Temple–Kato bounds from the top down for a linear rotor in an axial field

(a) A linear rotor has H = L² + V with V = 2 cos θ + cos²θ + (1/4) cos³θ, in units of its rotational constant. E₀ < E₁ < … are its levels among functions of θ alone. Starting from a crude lower bound on E₂, enclose E₁ and then E₀.
(b) As in (a), with V = 2 cos θ + cos²θ + (1/2) cos³θ.

Bounds are rounded outwards (lower ones down, upper ones up), and energy variances are rounded up. Gaps and percentages come from the rounded numbers as printed.

(a) Here ∇²ψ = ψ″ + ψ′ cot θ, with weight sin θ. With c = cos θ ∈ [−1, 1], V = c³/4 + c² + 2c.

Without V, level n is n(n + 1). Since
  V + 5/4 = c³/4 + c² + 2c + 5/4 = (c + 1)[(1/4)(c + 3/2)² + 11/16] ≥ 0
min–max gives E₂ ≥ 6 − 5/4 = 19/4.

Write η for a state's mean energy and σ² for its variance. For χ = 1/2 + c − 7c²/10, (H − 3)χ = −7c⁵/40 − 9c⁴/20 − 11c³/40 + 2c²/5 − 1/10. Averaging over the normalized measure, ⟨cⁿ⁺²⟩/⟨cⁿ⟩ = (n + 1)/(n + 3) and odd moments vanish, so ⟨c²⟩ = 1/3, ⟨c⁴⟩ = 1/5, ⟨c⁶⟩ = 1/7, ⟨c⁸⟩ = 1/9 and ⟨c¹⁰⟩ = 1/11. Then
  ‖χ‖² = ⟨49c⁴/100 − 7c³/5 + 3c²/10 + c + 1/4⟩ = 49/500 + 1/10 + 1/4 = 56/125
  (χ, (H − 3)χ) = ⟨49c⁷/400 + 7c⁶/50 − 69c⁵/200 − 39c⁴/50 + 21c³/80 + 27c²/100 − c/10 − 1/20⟩ = 1/50 − 39/250 + 9/100 − 1/20 = −12/125
  ‖(H − 3)χ‖² = ⟨49c¹⁰/1600 + 63c⁹/400 + 239c⁸/800 + 43c⁷/400 − 91c⁶/320 − 37c⁵/200 + c⁴/4 + 11c³/200 − 2c²/25 + 1/100⟩ = 49/17600 + 239/7200 − 13/320 + 1/20 − 2/75 + 1/100 = 71/2475
so η₁ = 3 + (−12/125)/(56/125) = 39/14 and σ₁² = (71/2475)/(56/125) − (3/14)² = 703/38808. As (H − E₁)(H − 19/4) ≥ 0, E₁ ≥ 39/14 − (703/38808)/(19/4 − 39/14) = 15118/5445 > 2.77649.

Now E₁ ≥ 8/3 serves in Temple's inequality for the lowest level. For ψ = 1 − 4c/5 + c²/10, Hψ = c⁵/40 − c⁴/10 − 7c³/20 + 2c/5 − 1/5. With the same moments,
  ‖ψ‖² = ⟨c⁴/100 − 4c³/25 + 21c²/25 − 8c/5 + 1⟩ = 1/500 + 7/25 + 1 = 641/500
  (ψ, Hψ) = ⟨c⁷/400 − 3c⁶/100 + 7c⁵/100 + 9c⁴/50 − 31c³/100 − 17c²/50 + 14c/25 − 1/5⟩ = −3/700 + 9/250 − 17/150 − 1/5 = −2957/10500
  ‖Hψ‖² = ⟨c¹⁰/1600 − c⁹/200 − 3c⁸/400 + 7c⁷/100 + 57c⁶/400 − 9c⁵/100 − 6c⁴/25 + 7c³/50 + 4c²/25 − 4c/25 + 1/25⟩ = 1/17600 − 1/1200 + 57/2800 − 6/125 + 4/75 + 1/25 = 39987/616000
so η = (−2957/10500)/(641/500) = −2957/13461 and σ² = (39987/616000)/(641/500) − (2957/13461)² < 0.00238. Thus E₀ ≥ −2957/13461 − 0.00238/(8/3 + 2957/13461) > −0.22050.

Since E₀ ≤ −2957/13461, also (H + 2957/13461)(H − E₁) ≥ 0, and χ gives Kato's E₁ ≤ 39/14 + (703/38808)/(39/14 + 2957/13461) < 2.79175.

So −0.22050 ≤ E₀ ≤ −0.21967, a gap of 0.081% of the zero-point energy (1.03). Numerically (uncertified) E₀ ≈ −0.219937. On the same scale the lower bound misses it by 0.055%, and the upper by 0.026%. The interval 2.77649 ≤ E₁ ≤ 2.79175, around the numerical 2.783829, is 0.51% of the numerical spacing.

(b) With c = cos θ ∈ [−1, 1], V = c³/2 + c² + 2c.

Without V, level n is n(n + 1). Since
  V + 3/2 = c³/2 + c² + 2c + 3/2 = (c + 1)[(1/2)(c + 1/2)² + 11/8] ≥ 0
min–max gives E₂ ≥ 6 − 3/2 = 9/2.

For χ = 1/2 + c − 7c²/10, (H − 3)χ = −7c⁵/20 − c⁴/5 − 3c³/20 + 2c²/5 − 1/10. Averaging over the normalized measure, ⟨cⁿ⁺²⟩/⟨cⁿ⟩ = (n + 1)/(n + 3) and odd moments vanish, so ⟨c²⟩ = 1/3, ⟨c⁴⟩ = 1/5, ⟨c⁶⟩ = 1/7, ⟨c⁸⟩ = 1/9 and ⟨c¹⁰⟩ = 1/11. Then
  ‖χ‖² = ⟨49c⁴/100 − 7c³/5 + 3c²/10 + c + 1/4⟩ = 49/500 + 1/10 + 1/4 = 56/125
  (χ, (H − 3)χ) = ⟨49c⁷/200 − 21c⁶/100 − 27c⁵/100 − 53c⁴/100 + 13c³/40 + 27c²/100 − c/10 − 1/20⟩ = −3/100 − 53/500 + 9/100 − 1/20 = −12/125
  ‖(H − 3)χ‖² = ⟨49c¹⁰/400 + 7c⁹/50 + 29c⁸/200 − 11c⁷/50 − 11c⁶/80 − c⁵/20 + c⁴/5 + 3c³/100 − 2c²/25 + 1/100⟩ = 49/4400 + 29/1800 − 11/560 + 1/25 − 2/75 + 1/100 = 536/17325
so η₁ = 3 + (−12/125)/(56/125) = 39/14 and σ₁² = (536/17325)/(56/125) − (3/14)² = 449/19404. As (H − E₁)(H − 9/2) ≥ 0, E₁ ≥ 39/14 − (449/19404)/(9/2 − 39/14) = 92215/33264 > 2.7722.

Now E₁ ≥ 8/3 serves in Temple's inequality for the lowest level. For ψ = 1 − 3c/4, Hψ = −3c⁴/8 − c³/4 − c²/2 + c/2. With the same moments,
  ‖ψ‖² = ⟨9c²/16 − 3c/2 + 1⟩ = 3/16 + 1 = 19/16
  (ψ, Hψ) = ⟨9c⁵/32 − 3c⁴/16 + c³/8 − 7c²/8 + c/2⟩ = −3/80 − 7/24 = −79/240
  ‖Hψ‖² = ⟨9c⁸/64 + 3c⁷/16 + 7c⁶/16 − c⁵/8 − c³/2 + c²/4⟩ = 1/64 + 1/16 + 1/12 = 31/192
so η = (−79/240)/(19/16) = −79/285 and σ² = (31/192)/(19/16) − (79/285)² < 0.0592. Thus E₀ ≥ −79/285 − 0.0592/(8/3 + 79/285) > −0.2974.

Since E₀ ≤ −79/285, also (H + 79/285)(H − E₁) ≥ 0, and χ gives Kato's E₁ ≤ 39/14 + (449/19404)/(39/14 + 79/285) < 2.7933.

So −0.2974 ≤ E₀ ≤ −0.2771, a gap of 1.7% of the zero-point energy (1.21). Numerically (uncertified) E₀ ≈ −0.28933. On the same scale the lower bound misses it by 0.67%, and the upper by 1.0%. The interval 2.7722 ≤ E₁ ≤ 2.7933, around the numerical 2.78559, is 0.69% of the numerical spacing.